A sum of squares for two coupled anharmonic coordinates

(a) A particle in two dimensions has H = −∇² + V with V = x⁴/2 + x²y²/2 + y⁴/2 − xy²/4 (ħ²/2m = 1). E₀ is its lowest energy. Enclose E₀ between a sum of squares and a Gaussian.
(b) As in (a), with V = x⁴/2 + x²y²/2 + 2y⁴ − xy²/4.
(c) As in (a), with V = x⁴/2 + x²y²/2 + 4y⁴ − xy²/4.

Bounds are rounded outwards (lower ones down, upper ones up). Gaps and percentages come from the rounded numbers as printed.

(a) For any real vector field W, H = ΣAᵢ†Aᵢ + U with Aᵢ = ∂ᵢ + Wᵢ and U = V + div W − |W|². So E₀ ≥ min U.

W = (4x/5, 4y/5) has div W = 8/5 and |W|² = 16x²/25 + 16y²/25, so
  U = x⁴/2 + x²y²/2 + y⁴/2 − xy²/4 − 16x²/25 − 16y²/25 + 8/5
    = (1/2)(x² + y²/4 − 16/25)² + (15/32)(y² − 232/375)² + (1/4)(xy − y/2)² + 3y²/80 + 11398/9375
and E₀ ≥ 11398/9375 > 1.21.

W = (x − 1/12, y) has div W = 2 and |W|² = x² + y² − x/6 + 1/144, so
  U = x⁴/2 + x²y²/2 + y⁴/2 − xy²/4 − x² − y² + x/6 + 287/144
    = (1/2)(x² + y²/2 − 21/20)² + (3/8)(y² − x/3 − 19/30)² + (1/120)(x + 1/2)² + 9283/7200
and E₀ ≥ 9283/7200 > 1.28.

Upper bound. Let ψ² be Gaussian with variances (α, β) and mean (x₀, 0), so that its kinetic energy is 1/(4α) + 1/(4β). Here ⟨V⟩ = x₀⁴/2 + 3x₀²α + 3α²/2 + x₀²β/2 + αβ/2 + 3β²/2 − x₀β/4. With α = 2/5, β = 2/5 and x₀ = 0, E₀ ≤ (5/8 + 5/8) + (6/25 + 2/25 + 6/25) = 181/100 = 1.81.

So 1.28 ≤ E₀ ≤ 1.81, a gap of 30% of the zero-point energy (1.78). Numerically (uncertified) E₀ ≈ 1.776. On the same scale the lower bounds 1.21 and 1.28 miss it by 32% and 28%, and the upper by 1.9%.

(b) W = (x, y) has div W = 2 and |W|² = x² + y², so
  U = x⁴/2 + x²y²/2 + 2y⁴ − xy²/4 − x² − y² + 2
    = (1/2)(x² + y²/4 − 1)² + (63/32)(y² − 16/63)² + (1/4)(xy − y/2)² + 3y²/16 + 173/126
and E₀ ≥ 173/126 > 1.373.

W = (3x/4, 5y/4) has div W = 2 and |W|² = 9x²/16 + 25y²/16, so
  U = x⁴/2 + x²y²/2 + 2y⁴ − xy²/4 − 9x²/16 − 25y²/16 + 2
    = (1/2)(x² + 3y²/8 − 49/80)² + (247/128)(y² − 16x/247 − 177/494)² + x²y²/8 + (207/4940)(x − 295/276)² + y²/20 + 55819/36800
and E₀ ≥ 55819/36800 > 1.516.

W = (4x/5 − 3/50, 7y/5) has div W = 11/5 and |W|² = 16x²/25 + 49y²/25 − 12x/125 + 9/2500, so
  U = x⁴/2 + x²y²/2 + 2y⁴ − xy²/4 − 16x²/25 − 49y²/25 + 12x/125 + 5491/2500
    = (1/2)(x² + y²/2 − 33/50)² + (15/8)(y² − x/15 − 11/25)² + (7/600)(x − 3/5)² + y²/50 + 8057/5000
and E₀ ≥ 8057/5000 > 1.611.

Upper bound. Here ⟨V⟩ = x₀⁴/2 + 3x₀²α + 3α²/2 + x₀²β/2 + αβ/2 + 6β² − x₀β/4. With α = 1/2, β = 1/4 and x₀ = 0, E₀ ≤ (1/2 + 1) + (3/8 + 1/16 + 3/8) = 37/16 < 2.313.

So 1.611 ≤ E₀ ≤ 2.313, a gap of 31% of the zero-point energy (2.24). Numerically (uncertified) E₀ ≈ 2.2389. On the same scale the lower bounds 1.373, 1.516 and 1.611 miss it by 39%, 32% and 28%, and the upper by 3.3%.

(c) W = (x, y) has div W = 2 and |W|² = x² + y², so
  U = x⁴/2 + x²y²/2 + 4y⁴ − xy²/4 − x² − y² + 2
    = (1/2)(x² + y²/4 − 1)² + (127/32)(y² − 16/127)² + (1/4)(xy − y/2)² + 3y²/16 + 365/254
and E₀ ≥ 365/254 > 1.43.

W = (3x/4, 3y/2) has div W = 9/4 and |W|² = 9x²/16 + 9y²/4, so
  U = x⁴/2 + x²y²/2 + 4y⁴ − xy²/4 − 9x²/16 − 9y²/4 + 9/4
    = (1/2)(x² + y²/4 − 9/16)² + (127/32)(y² − 151/508)² + (1/4)(xy − y/2)² + 3y²/16 + 1769/1016
and E₀ ≥ 1769/1016 > 1.74.

W = (4x/5, 8y/5) has div W = 12/5 and |W|² = 16x²/25 + 64y²/25, so
  U = x⁴/2 + x²y²/2 + 4y⁴ − xy²/4 − 16x²/25 − 64y²/25 + 12/5
    = (1/2)(x² + y²/2 − 69/100)² + (31/8)(y² − x/31 − 443/1550)² + (57/1240)(x − 443/570)² + 16577/9120
and E₀ ≥ 16577/9120 > 1.81.

Upper bound. Here ⟨V⟩ = x₀⁴/2 + 3x₀²α + 3α²/2 + x₀²β/2 + αβ/2 + 12β² − x₀β/4. With α = 2/5, β = 1/5 and x₀ = 0, E₀ ≤ (5/8 + 5/4) + (6/25 + 1/25 + 12/25) = 527/200 < 2.64.

So 1.81 ≤ E₀ ≤ 2.64, a gap of 32% of the zero-point energy. Numerically (uncertified) E₀ ≈ 2.574. On the same scale the lower bounds 1.43, 1.74 and 1.81 miss it by 44%, 32% and 30%, and the upper by 2.6%.